4-state Potts model on the honeycomb lattice, with J₁, J₂ and J₄

The infinite honeycomb lattice consists of the integer points (x, y) with x − y not divisible by 3, with metric R² = x² + xy + y². Each site has one of 4 colours s, and H = Σ J δ(sᵢ, sⱼ), counting each pair once, with couplings labelled by symmetry class.

class | R² | example | pairs per site
1 | 1 | (1,0) to (0,1) | 3/2
2 | 3 | (2,0) to (0,1) | 3
4 | 7 | (−2,0) to (0,1) | 3

Bound the ground-state energy per site, E₀, for (J₁, J₂, J₄) = (4, 1, −3), (−3, 1, −1), (−3, 1, 1), (3, 2, −1) and (3, 1, −1).

With spatial averages P = ⟨δ(sᵢ, sⱼ)⟩, the energy per site is E = (3/2)J₁P₁ + 3J₂P₂ + 3J₄P₄. An inequality that holds in every state of a small cluster can be averaged over all the cluster's symmetry images. That makes it a linear constraint on these moments in any configuration, periodic or not. Below, a, b, c, … are the values on a cluster's sites, in order, and brackets give the classes of their pairs. Each step adds a constraint that the last optimum violates, and minimizes E again. The steps were picked from a wider search, with the final certificate known.

For (4, 1, −3), E = 6P₁ + 3P₂ − 9P₄. Term by term, E ≥ −9 at the moments (P₁, P₂, P₄) = (0, 0, 1).
On the triangle a (1,0), b (3,1), c (0,2) [ac in class 2; ab, bc in 4], weights 1, −1, 1 give ⟨Σ N²⟩ = 3 + 2P₂ − 4P₄ ≥ 1, or L₁ = 1 + P₂ − 2P₄ ≥ 0. Here N is the total weight of the sites of one colour, and 4 integers with a given sum have the least Σ N² when as equal as possible. It was −1 at the last optimum; now linear programming gives E ≥ −6 at (0, 1, 1).
On the triangle a (0,−1), b (1,0), c (2,0) [bc in 1; ab in 2; ac in 4], weights −1, 1, 1 give ⟨Σ N²⟩ = 3 + 2P₁ − 2P₂ − 2P₄ ≥ 1, or L₂ = 1 + P₁ − P₂ − P₄ ≥ 0. It was −1; now E ≥ −5 at (0, 1/3, 2/3).
The certificate is E + 5 = 4L₁ + L₂ + 5P₁, in which no term is negative. From above, a search of periodic cells suggests colour 1 where x − y ≡ 1, 5 mod 9; colour 2 for 2, 7; otherwise colour 3 (6-site cell). Per cell 0 of 9, 6 of 18 and 12 of 18 pairs are alike, which matches the optimum, so E₀ = −5.
Relative to the ordering energy (a uniformly random configuration’s energy minus this one’s), 5, the gap went 80%, 20%, 0, and dropping one constraint reopens it to 80% (L₁) or 20% (L₂). For general couplings the multipliers are J₂ − J₄ on L₁, −2J₂ − J₄ on L₂ and (3J₁ + 4J₂ + 2J₄)/2 on P₁. Varying J₄ alone, the proof holds for −8 ≤ J₄ ≤ −2. Below −8 the structure is beaten by colour 1 everywhere, with moments (1, 1, 1). Above −2 it is beaten by colour 1 where 4x − y ≡ 1, 8 mod 18; colour 2 for 10, 17; colour 3 for 5, 7, 14, 16; otherwise colour 4 (12-site cell), with moments (0, 2/9, 11/18).

For (−3, 1, −1), E = −(9/2)P₁ + 3P₂ − 3P₄. With L₁ and L₂, E ≥ −6 at (1, 0, 1/2).
On (1,0), (2,0), (0,1) [ab, ac in 1; bc in 2], weights −1, 1, 1 give ⟨Σ N²⟩ = 3 − 4P₁ + 2P₂ ≥ 1, or L₃ = 1 − 2P₁ + P₂ ≥ 0. It was −1; now E ≥ −9/2 at (1, 1, 1).
The certificate is E + 9/2 = (3/2)L₁ + (3/2)L₃ + (3/2)(1 − P₁). Take colour 1 everywhere. Per cell 3 of 3, 6 of 6 and 6 of 6 pairs are alike, which matches the optimum, so E₀ = −9/2.
Relative to the ordering energy, −9/8 + 9/2 = 27/8, the gap went 44%, 0, and dropping one constraint reopens it to 22% (L₁) or 44% (L₃). As P₂ = 1 + L₃ − 2(1 − P₁), and P₂ ≤ 1 always, any configuration within ε of E₀ has 1 − (4/3)ε ≤ P₂ ≤ 1.

For (−3, 1, 1), E = −(9/2)P₁ + 3P₂ + 3P₄. With L₁ to L₃, E ≥ −9/4 at (1/2, 0, 0).
On the centred triangle a (1,−1), b (1,0), c (2,0), d (0,1) [ab, bc, bd in 1; ac, ad, cd in 2], weights 1, −1, 1, 1 give ⟨Σ N²⟩ = 4 − 6P₁ + 6P₂ ≥ 1+1, or L₄ = 1 − 3P₁ + 3P₂ ≥ 0. It was −1/2; now E ≥ −2 at (2/3, 1/3, 0).
The certificate is E + 2 = (3/2)L₃ + (1/2)L₄ + 3P₄. Take colour 1 at (0,−1), (1,−1), (−1,0), (1,0), (−1,1), (0,1); colour 2 at (5,0), (5,1), (0,2), (1,2), (1,3), (0,4); otherwise colour 3, with periods (3,3), (−3,6) (18-site 3×3 cell). Per cell 18 of 27, 18 of 54 and 0 of 54 pairs are alike, which matches the optimum, so E₀ = −2.
Relative to the ordering energy, 3/8 + 2 = 19/8, the gap went 11%, 0, and dropping one constraint reopens it to 21% (L₃) or 11% (L₄). The simpler choice of colour 1 where x + y ≡ 0, 1 mod 6; colour 2 for 4, 5; otherwise colour 3 (12-site cell) has moments (2/3, 1/3, 1/6), so the certificate's nonzero term is P₄ = 1/6, and it lies 3·(1/6) = 1/2 above the lower bound.

For (3, 2, −1), E = (9/2)P₁ + 6P₂ − 3P₄. With L₁ to L₄, E ≥ −3/2 at (0, 0, 1/2).
On a (0,−1), b (1,−1), c (−1,0), d (1,0), e (2,0), f (−1,1), g (0,1), k (2,1), l (0,2), m (1,2), with [ab] for δ(a, b), add these lines, whose means follow the arrows:
  4([ac] + [km]) + 2[dg] + [ab] + [bd] + [cf] + [de] + [ek] + [fg] + [gl] + [lm] → 18P₁
  4([af] + [bc] + [em] + [kl]) + 3([be] + [fl]) + [ad] + [bg] + [cg] + [df] + [dk] + [dl] + [eg] + [gm] → 30P₂
  −3([ae] + [bk] + [cl] + [fm]) − 6([bl] + [ef]) → −24P₄
  [ag] + [cd] + [dm] + [gk] − 2([bf] + [el]) → 0, in a further class 3, with R² = 4
Over 4¹⁰ states the least sum is −8, so L₅ = 4 + 9P₁ + 15P₂ − 12P₄ ≥ 0. It was −2; now E ≥ −1 at (0, 0, 1/3).
The certificate is E + 1 = (1/4)L₅ + (9/4)P₁ + (9/4)P₂. Take colour 1 where 4x − y ≡ 1, 11 mod 12; colour 2 for 8, 10; colour 3 for 5, 7; otherwise colour 4 (8-site cell). Per cell 0 of 12, 0 of 24 and 8 of 24 pairs are alike, which matches the optimum, so E₀ = −1.
Relative to the ordering energy, 15/8 + 1 = 23/8, the gap went 17%, 0, and dropping one constraint reopens it to 17% (L₅). For general couplings the multipliers are −J₄/4 on L₅, (6J₁ + 9J₄)/4 on P₁ and (12J₂ + 15J₄)/4 on P₂. Varying J₂ alone, the proof holds for J₂ ≥ 5/4. Below 5/4 the structure is beaten by colour 1 where 4x − y ≡ 1, 8 mod 18; colour 2 for 10, 17; colour 3 for 5, 7, 14, 16; otherwise colour 4 (12-site cell), with moments (0, 2/9, 11/18).

For (3, 1, −1), E = (9/2)P₁ + 3P₂ − 3P₄. With L₁ to L₅, E ≥ −7/6 at (0, 2/9, 11/18).
The certificate is E + 7/6 = (1/2)L₁ + (1/6)L₅ + 3P₁. Take colour 1 where 4x − y ≡ 1, 8 mod 18; colour 2 for 10, 17; colour 3 for 5, 7, 14, 16; otherwise colour 4 (12-site cell). Per cell 0 of 18, 8 of 36 and 22 of 36 pairs are alike, which matches the optimum, so E₀ = −7/6.
Relative to the ordering energy, 9/8 + 7/6 = 55/24, dropping one constraint reopens the gap to 2.4% (L₁) or 15% (L₅). The simpler choice of colour 1 where 4x − y ≡ 1, 11 mod 12; colour 2 for 8, 10; colour 3 for 5, 7; otherwise colour 4 (8-site cell) has moments (0, 0, 1/3), so the certificate's nonzero term is L₁ = 1/3, and it lies (1/2)·(1/3) = 1/6 above the lower bound.

The searches whose results were kept took 0.7 s.